Exactly solvable pieces for the SU(3) Heisenberg model on a planar tiling (3³; 3⁶; 3¹²), J = (1, 1/4, 1, 1)

SU(3) spins, each with three colours, sit on an infinite planar tiling with the polygons (3³; 3⁶; 3¹²) around its vertices. Its 2D cell has nine sites (A, B1 to B6, C1, C2), and B5(−1,1) is B5 shifted by (−1,1) cells. Each cell's 27 bonds form four symmetry classes:
class 1, J₁ = 1: B1–B3, B1–B4, B2–B5, B2–B6, B3–B4, B5–B6 (making triangles)
class 2, J₂ = 1/4: B1–B2, B3–B5(−1,1), B4–B6(0,1) (making dimers)
class 3, J₃ = 1: B1–C2, B2–C1, B3–C2, B4–C2, B5–C1, B6–C1 (making three-arm stars)
class 4, J₄ = 1: A–B1, A–B1(−1,0), A–B2, A–B2(−1,0), A–B3, A–B3(0,−1), A–B4(−1,0), A–B4(0,−1), A–B5(−1,0), A–B5(−1,1), A–B6, A–B6(−1,1) (making a connected net)
H = Σ J Pᵢⱼ counts each bond once, and Pᵢⱼ swaps two sites' colours. Bound the ground-state energy per site, e.

Decimal bounds are rounded outwards (lower ones down, upper ones up). Gaps and percentages come from the printed numbers.

Let pₖ be the mean of ⟨P⟩ over class k. The classes have 2/3, 1/3, 2/3 and 4/3 bonds per site, so e = (2/3)p₁ + (1/12)p₂ + (2/3)p₃ + (4/3)p₄. An operator inequality on a small piece, averaged over its symmetry copies, constrains p₁, p₂, p₃ and p₄ in any state. Minimizing e under such constraints gives a lower bound. A piece's sites are numbered as listed. The sum C of all swaps within a set equals Σ (column − row) over the boxes of its Young diagram, which has at most three rows, and subsets' diagrams combine by the Littlewood–Richardson rule. Diagrams are given by row lengths, in the order of the C terms.

Single bonds allow −1 ≤ p₁, p₂, p₃, p₄ ≤ 1, so e ≥ −11/4, with the optimum p = (−1, −1, −1, −1).

Stars.
(a) On the three-arm star {C1, B2, B5, B6}, P₁₂+P₁₃+P₁₄ = C(1…4) − C(2…4) has minimum −2, at [2,1,1] [2,1] (C = −2, 0), and next −1, at [3,1] [3] (C = 2, 3). Its three bonds of class 3 give 3p₃ ≥ −2, which the last optimum's −3 violates.
(b) On the five-arm star {B1, A, B3, B4, C2, A(1,0)}, P₁₂+P₁₃+P₁₄+P₁₅+P₁₆ = C(1…6) − C(2…6) has minimum −2, at [3,2,1] [3,2] (C = 0, 2) and [4,1,1] [4,1] (C = 3, 5), and next −1, for example at [2³] [2,2,1] (C = −3, −2). Its bonds 1–3, 1–4 (class 1), 1–5 (class 3) and 1–2, 1–6 (class 4) give 2p₁ + p₃ + 2p₄ ≥ −2, which the last optimum's −5 violates.
(c) On the six-arm star {B1, A, B2, B3, B4, C2, A(1,0)}, P₁₂+P₁₃+P₁₄+P₁₅+P₁₆+P₁₇ = C(1…7) − C(2…7) has minimum −2, at [3,3,1] [3,3] (C = 1, 3), [4,2,1] [4,2] (C = 3, 5) and [5,1,1] [5,1] (C = 7, 9), and next −1. Its bonds 1–4, 1–5 (class 1), 1–3 (class 2), 1–6 (class 3) and 1–2, 1–7 (class 4) give 2p₁ + p₂ + p₃ + 2p₄ ≥ −2, which the last optimum's −6 violates.
(d) On the twelve-arm star {A, B1, B2, B3, B6, B1(−1,0), B2(−1,0), B3(0,−1), B4(−1,0), B4(0,−1), B5(−1,0), B5(−1,1), B6(−1,1)}, P₁₂+P₁₃+P₁₄+P₁₅+P₁₆+P₁₇+P₁₈+P₁₉+P₁,₁₀+P₁,₁₁+P₁,₁₂+P₁,₁₃ = C(1…13) − C(2…13) has minimum −2, at [6,6,1] [6,6] (C = 22, 24), [7,5,1] [7,5] (C = 24, 26), [8,4,1] [8,4] (C = 28, 30) and others, and next −1. Its twelve bonds of class 4 give 12p₄ ≥ −2, which the last optimum's −12 violates.
By (a), (b), (c) and (d), e = (1/9)(3p₃) + (1/4)(2p₁ + p₃ + 2p₄) + (1/12)(2p₁ + p₂ + p₃ + 2p₄) + (1/18)(12p₄) ≥ −2/9 − 1/2 − 1/6 − 1/9 = −1, now at p = (−1/2, 0, −2/3, −1/6).

Simplices.
(e) On the tetrahedron {B1, B3, B4, C2}, P₁₂+P₁₃+P₁₄+P₂₃+P₂₄+P₃₄ = C(1…4) has minimum −2, at [2,1,1], and next 0, at [2,2]. Its bonds 1–2, 1–3, 2–3 (class 1) and 1–4, 2–4, 3–4 (class 3) give 3p₁ + 3p₃ ≥ −2, which the last optimum's −7/2 violates.
By (a), (c), (d) and (e), e = (1/36)(3p₃) + (1/12)(2p₁ + p₂ + p₃ + 2p₄) + (7/72)(12p₄) + (1/6)(3p₁ + 3p₃) ≥ −1/18 − 1/6 − 7/36 − 1/3 = −3/4, now at p = (0, −1, −2/3, −1/6).

Complete multipartite pieces gain nothing, as p = (0, −1, −2/3, −1/6) still satisfies all 6 inequalities kept for these pieces, which aren't listed here.

Pieces with weighted inner bonds.
(f) On the 5-site piece {B1, B2, B3, B4, C2}, 3(P₁₂+P₁₃+P₁₄+P₁₅) + 2(P₃₄+P₃₅+P₄₅) = 3C(1…5) − 3C(2…5) + 2C(3…5) has minimum −6, at [2,2,1] [2,1,1] [1³] (C = −2, −2, −3), [2,2,1] [2,2] [2,1] (C = −2, 0, 0) and [3,1,1] [3,1] [2,1] (C = 0, 2, 0), and next 0. Its bonds 1–3, 1–4, 3–4 (class 1), 1–2 (class 2) and 1–5, 3–5, 4–5 (class 3), counted with their weights, give 8p₁ + 3p₂ + 7p₃ ≥ −6, which the last optimum's −23/3 violates.
By (a), (d), (e) and (f), e = (1/108)(3p₃) + (1/9)(12p₄) + (4/27)(3p₁ + 3p₃) + (1/36)(8p₁ + 3p₂ + 7p₃) ≥ −1/54 − 2/9 − 8/27 − 1/6 = −19/27, now at p = (0, −4/9, −2/3, −1/6).

Trial states give upper bounds.
A group of n sites, antisymmetrized in n colours, has P = −1 inside. Between groups of n and m sites with s colours in common, ⟨P⟩ = s/(nm).
Colour {A, B6} with 1,2, {B1, B3} with 2,3, {B2, C1} with 2,3, {B4, C2} with 1,3, {B5, A(1,−1)} with 1,3, {B1(0,1), B3(0,1)} with 2,3, {B2(0,1), B6(0,1)} with 2,3, {B4(0,1), C2(0,1)} with 1,3 and {B5(0,1), C1(0,1)} with 1,3, and repeat by (1,0) and (1,−2). Then p₁ = (3 × (−1) + 9 × 1/4)/12 = −1/16, p₂ = (4 × 1/4 + 2 × 1/2)/6 = 1/3, p₃ = (4 × (−1) + 8 × 1/4)/12 = −1/6 and p₄ = (2 × (−1) + 19 × 1/4 + 3 × 1/2)/24 = 17/96, so e ≤ 1/9 < 0.1112.
Colour {A, B1, B6} with 1,2,3, {B2, B5, C1} with 1,2,3 and {B3, B4, C2} with 1,2,3, and repeat in every cell. Then p₁ = (2 × (−1) + 4 × 1/3)/6 = −1/9, p₂ = 1/3, p₃ = (4 × (−1) + 2 × 1/3)/6 = −5/9 and p₄ = (2 × (−1) + 10 × 1/3)/12 = 1/9, so e ≤ −29/108 < −0.2685.
Random colours have e = 11/12, and the second state gains 32/27 on that.

Each row keeps the pieces above it, except in the last column. Gaps run from the exact fractions above to the −29/108 of the second state, relative to that gain.
pieces added | inequalities kept for these pieces (the strongest for each left side) | e ≥ | gap | e ≥ from these and single bonds
single bonds | 8 | −2.7500 | 209% | −2.7500
stars | 29 | −1.0000 | 62% | −1.0000
simplices | 5 | −0.7500 | 41% | −1.8612
complete multipartite pieces | 6 | −0.7500 | 41% | −1.3750
pieces with weighted inner bonds | 120 | −0.7038 | 37% | −1.1575
The last column also rests on:
  p₁ + p₂ + 2p₄ ≥ −2, from equal weights on the square {A, B1, B2, B3} (opposite corners first)
  2p₁ + 2p₄ ≥ −2, from equal weights on the square {A, B4, B1, B3} (opposite corners first)
  2p₃ + 2p₄ ≥ −2, from equal weights on the square {A, C1, B2, B6} (opposite corners first)
  2p₁ + 2p₃ ≥ −2, from equal weights on the square {B1, B3, B4, C2} (opposite corners first)
  −p₂ + 4p₄ ≥ −3, from weights 2 (1–2, 1–3) and −1 (2–3) on the triangle {A, B1, B2}
  p₂ + 8p₄ ≥ −5, from weights 3 (2–3, 2–4) and 1 (1–2, 1–3, 1–4) on the braced square {B1, B2, A, A(1,0)}
  p₂ + p₃ + 6p₄ ≥ −4, from weights 2 (3–4, 3–5) and 1 (1–2, 1–3, 1–4, 1–5) on the 5-site piece {B1, C2, B2, A, A(1,0)}
  6p₁ + 5p₃ + 4p₄ ≥ −5, from weights 2 (1–2, 1–3, 1–4, 1–5, 2–3, 2–4, 2–5) and 1 (4–5) on the 5-site piece {B1, B3, A, B4, C2}
  for simplices, e = (1/12)p₂ + (4/3)p₄ + (2/9)(3p₁ + 3p₃) ≥ −1/12 − 4/3 − 4/9 = −67/36
  for complete multipartite pieces, e = (1/12)(p₁ + p₂ + 2p₄) + (13/48)(2p₁ + 2p₄) + (5/16)(2p₃ + 2p₄) + (1/48)(2p₁ + 2p₃) ≥ −1/6 − 13/24 − 5/8 − 1/24 = −11/8
  for pieces with weighted inner bonds, e = (1/27)(−p₂ + 4p₄) + (1/108)(p₂ + 8p₄) + (1/9)(p₂ + p₃ + 6p₄) + (1/9)(6p₁ + 5p₃ + 4p₄) ≥ −1/9 − 5/108 − 4/9 − 5/9 = −125/108
Of the inequalities kept in all rows together, 146 aren't printed above, as no bound in the table needs them.

So −0.7038 ≤ e ≤ −0.2685. The second state leaves slack 1/3 in (a), 10/3 in (d), 0 in (e) and 20/9 in (f). Multiplied by 1/108, 1/9, 4/27 and 1/36, that is 1%, 85%, 0% and 14% of the gap of 47/108. With e ≤ −29/108, single bonds and the lettered inequalities force p₁ ≤ 0.723; p₃ ≥ −0.667; −0.167 ≤ p₄ ≤ 0.160.

With unweighted pieces alone, the bound depends on the number of colours as follows:
colours | inequalities that decide | e ≥
2 | 12p₄ ≥ −1 (twelve-arm star); p₂ + 2p₄ ≥ 0 (triangle); p₁ + 2p₃ ≥ 0 (triangle); p₁ + 2p₄ ≥ 0 (triangle) | −1/24
3 | 3p₃ ≥ −2 (three-arm star); 2p₁ + p₂ + p₃ + 2p₄ ≥ −2 (six-arm star); 12p₄ ≥ −2 (twelve-arm star); 3p₁ + 3p₃ ≥ −2 (tetrahedron) | −3/4
4 | p₃ ≥ −1 (bond); 2p₁ + p₃ + 2p₄ ≥ −3 (five-arm star); 2p₁ + p₂ + p₃ + 2p₄ ≥ −3 (six-arm star); 12p₄ ≥ −3 (twelve-arm star) | −3/2
5 | p₁ ≥ −1 (bond); p₃ ≥ −1 (bond); 2p₁ + p₂ + p₃ + 2p₄ ≥ −4 (six-arm star); 12p₄ ≥ −4 (twelve-arm star) | −65/36
6 | p₁ ≥ −1 (bond); p₂ ≥ −1 (bond); p₃ ≥ −1 (bond); 12p₄ ≥ −5 (twelve-arm star) | −71/36
8 | p₁ ≥ −1 (bond); p₂ ≥ −1 (bond); p₃ ≥ −1 (bond); 12p₄ ≥ −7 (twelve-arm star) | −79/36